Weighted clusters for the spin-1/2 XXZ model on the simple cubic lattice with third-neighbour bonds, J = (1, 0.6), Δ = 1.5

Spins 1/2 sit on the infinite simple cubic lattice with third-neighbour bonds. Its 3D cell has one site (A), and A(1,0,0) is A shifted by (1,0,0) cells. Each cell's seven bonds form two symmetry classes:
class 1, J₁ = 1: A–A(1,0,0), A–A(0,1,0), A–A(0,0,1) (first neighbours, making a connected net)
class 2, J₂ = 0.6: A–A(1,1,1), A–A(1,1,−1), A–A(1,−1,1), A–A(1,−1,−1) (third neighbours, making separate nets)
H = Σ J (SˣᵢSˣⱼ + SʸᵢSʸⱼ + Δ SᶻᵢSᶻⱼ) counts each bond once, with Δ = 1.5 and ħ = 1. Bound the ground-state energy per site, e.

Bounds are rounded outwards (lower ones down, upper ones up). Gaps and percentages come from the printed numbers.

Let t₁, t₂ be the means of ⟨SˣSˣ + SʸSʸ⟩ over each class and z₁, z₂ those of ⟨SᶻSᶻ⟩ over each class. Then e = 3t₁ + 2.4 t₂ + 4.5 z₁ + 3.6 z₂. One bond splits by its total Sᶻ, with levels −0.875, 0.125, 0.375 in class 1; −0.525, 0.075, 0.225 in class 2. Term by term, e ≥ −3 × 0.875 − 4 × 0.525 = −4.7250.

Any state bounds e from above. These repeat a unit along the given cell vectors, perhaps with commuting or disjoint gates on top, so that interval arithmetic can evaluate them on the infinite lattice.
optimized unit | repeated by | e ≤
two unentangled spins | (1,1,0) (1,0,1) (0,1,1) | −2.025 + 10⁻⁶
two spins with 14 commuting gates exp(−iθSᶻSᶻ), one a bond, in local axes | (1,1,0) (1,0,1) (0,1,1) | −2.0981
one 16-site cluster | (2,−2,0) (1,1,2) (1,1,−2) | −2.0594
one 16-site cluster joined by four 4-site gates | (2,−2,0) (1,1,2) (1,1,−2) | −2.0756

For Anderson's cluster bound, spread one cell's total couplings, 3 for t₁, 2.4 for t₂, 4.5 for z₁ and 3.6 for z₂, over the matching terms in a cluster, to make an operator W. Averaged over its symmetry copies, ⟨W⟩ = e in the ground state, so e ≥ λ for its lowest eigenvalue λ. The weights can be tuned, and other terms added with weights that cancel over equivalent places, since neither changes that average. These are six of 47 clusters tried with tuned weights, each the best trade-off of bound and simplicity in its size range, except III, picked as a weaker contrast:
I, a square with one of its 41 neighbours: A, A(1,0,0), A(0,1,1), A(−1,0,0), A(−1,1,1)
II, a square with three of its 41 neighbours: A, A(1,0,0), A(0,1,1), A(−1,0,0), A(−1,1,1), A(0,1,0), A(0,0,1)
III, a class-2 bond with six of its 26 neighbours: A, A(1,1,1), A(1,0,0), A(0,1,0), A(0,0,1), A(1,1,0), A(1,0,1), A(0,1,1)
IV, a square with five of its 41 neighbours: A, A(1,0,0), A(0,1,1), A(−1,0,0), A(0,−1,−1), A(0,1,0), A(0,0,1), A(1,1,1), A(−1,1,1)
V, a class-1 square with eight of its 40 neighbours: A, A(1,0,0), A(1,1,0), A(0,1,0), A(0,0,1), A(0,0,−1), A(1,0,1), A(1,0,−1), A(0,1,1), A(0,1,−1), A(1,1,1), A(1,1,−1)
VI, a class-2 bond with twelve of its 26 neighbours: A, A(1,1,1), A(1,0,0), A(0,1,0), A(0,0,1), A(1,1,0), A(1,0,1), A(0,1,1), A(2,0,0), A(0,2,0), A(0,0,2), A(1,1,−1), A(1,−1,1), A(−1,1,1)

The table has certified lower bounds on e, with the number of free weights in brackets. The gap is from a row's best bound to the best trial state's energy, relative to that energy's magnitude, 2.0981.
cluster | sites | bonds by class | equal weights | tuned weights | added pair terms | added four-site terms | gap | seconds
I | 5 | 3+3 | −2.6887 | −2.6760 (8) | −2.6737 (10) | −2.6737 (18) | 27% | 0.1
II | 7 | 7+3 | −2.4431 | −2.3979 (12) | −2.3277 (22) | −2.3265 (127) | 11% | 0.6
III | 8 | 12+4 | −2.5891 | none free | none free | none free | 23% | 0.3
IV | 9 | 8+6 | −2.3706 | −2.3152 (10) | −2.2652 (22) | −2.2627 (164) | 7.8% | 5
V | 12 | 20+8 | −2.3382 | −2.2638 (4) | −2.2617 (8) | −2.2611 (92) | 7.8% | 5
VI | 14 | 18+16 | −2.2805 | −2.2140 (10) | −2.2099 (14) | not run | 5.3% | 7
On VI, tuned weights close 36% of the gap from −2.2805 and added pair terms 2.2%. The 7 sites of II beat the 8 of III by 0.2626.

Number the sites of V from 1 to 12. Each row's terms share its weight evenly.
for | terms | equal weight | mean in a ground state of that W | tuned weight
t₁ | 1–2, 1–4, 2–3, 3–4 | 0.6 | −0.080 | 1.3
t₁ | 1–5, 1–6, 2–7, 2–8, 3–11, 3–12, 4–9, 4–10 | 1.2 | −0.096 | 1.5
t₁ | 5–7, 5–9, 6–8, 6–10, 7–11, 8–12, 9–11, 10–12 | 1.2 | −0.129 | 0.2
t₂ | 1–11, 1–12, 2–9, 2–10, 3–5, 3–6, 4–7, 4–8 | 2.4 | −0.172 | 2.4
z₁ | 1–2, 1–4, 2–3, 3–4 | 0.9 | −0.178 | 3.9
z₁ | 1–5, 1–6, 2–7, 2–8, 3–11, 3–12, 4–9, 4–10 | 1.8 | −0.188 | 2.5
z₁ | 5–7, 5–9, 6–8, 6–10, 7–11, 8–12, 9–11, 10–12 | 1.8 | −0.201 | −1.9
z₂ | 1–11, 1–12, 2–9, 2–10, 3–5, 3–6, 4–7, 4–8 | 3.6 | −0.208 | 3.6
Equal weights let t₁ be −0.129 on 5–7 but −0.080 on the equivalent 1–2. Tuning gives these two terms the weights 0.025 and 0.33, and both means become −0.093 in a mixture of the tuned W's lowest states. For total Sᶻ = 0, 1, 2, 3, 4, W's lowest levels are −2.2638, −2.2317, −2.2167, −2.1308, −1.7147, and no other sector goes below the least of them. With these rounded weights, interval Cholesky factorization proves W ≥ −2.2638, so e ≥ −2.2638.

The best lower bound is the table's entry for VI with added pair terms, whose certificate isn't printed. So −2.2099 ≤ e ≤ −2.0981, which is 0.0731 to 0.1849 below the unentangled state's −2.025. Quantum Monte Carlo on 1000 sites at temperature 1/40 gives an uncertified −2.1012 ± 0.0003, 97% of the way from the lower bound to the upper.
uncertified mean | optimum of cluster VI | best trial state | difference × coefficient in e
t₁ | −0.0888 | −0.0327 | 0.1683
t₂ | −0.0791 | −0.0188 | 0.1447
z₁ | −0.2172 | −0.2416 | −0.1098
z₂ | −0.2156 | −0.2409 | −0.0911
The last column adds up to 0.1121, which differs from cluster VI's gap of 0.1118 owing to rounding.

Retuning cluster V, without added terms, at other values of Δ gives these bounds, beside its uncertified means:
Δ | e ≥ | t₁ | t₂ | z₁ | z₂
0 | −1.5034 | −0.27 | −0.29 | −0.03 | −0.05
0.5 | −1.6169 | −0.26 | −0.29 | −0.04 | −0.07
1 | −1.8208 | −0.20 | −0.25 | −0.10 | −0.13
2 | −2.8608 | −0.05 | −0.08 | −0.23 | −0.23
2.5 | −3.4986 | −0.04 | −0.06 | −0.24 | −0.24
3.5 | −4.8107 | −0.02 | −0.04 | −0.24 | −0.25
Used as a trial state at another Δ, the original ground state has energy e + (3z₁ + 2.4 z₂)(Δ − 1.5), which can't be below that row's bound. Since e ≤ −2.0981, Δ = 1 gives 3z₁ + 2.4 z₂ ≤ (−1.8208 + 2.0981)/(−0.5) ≤ −0.554.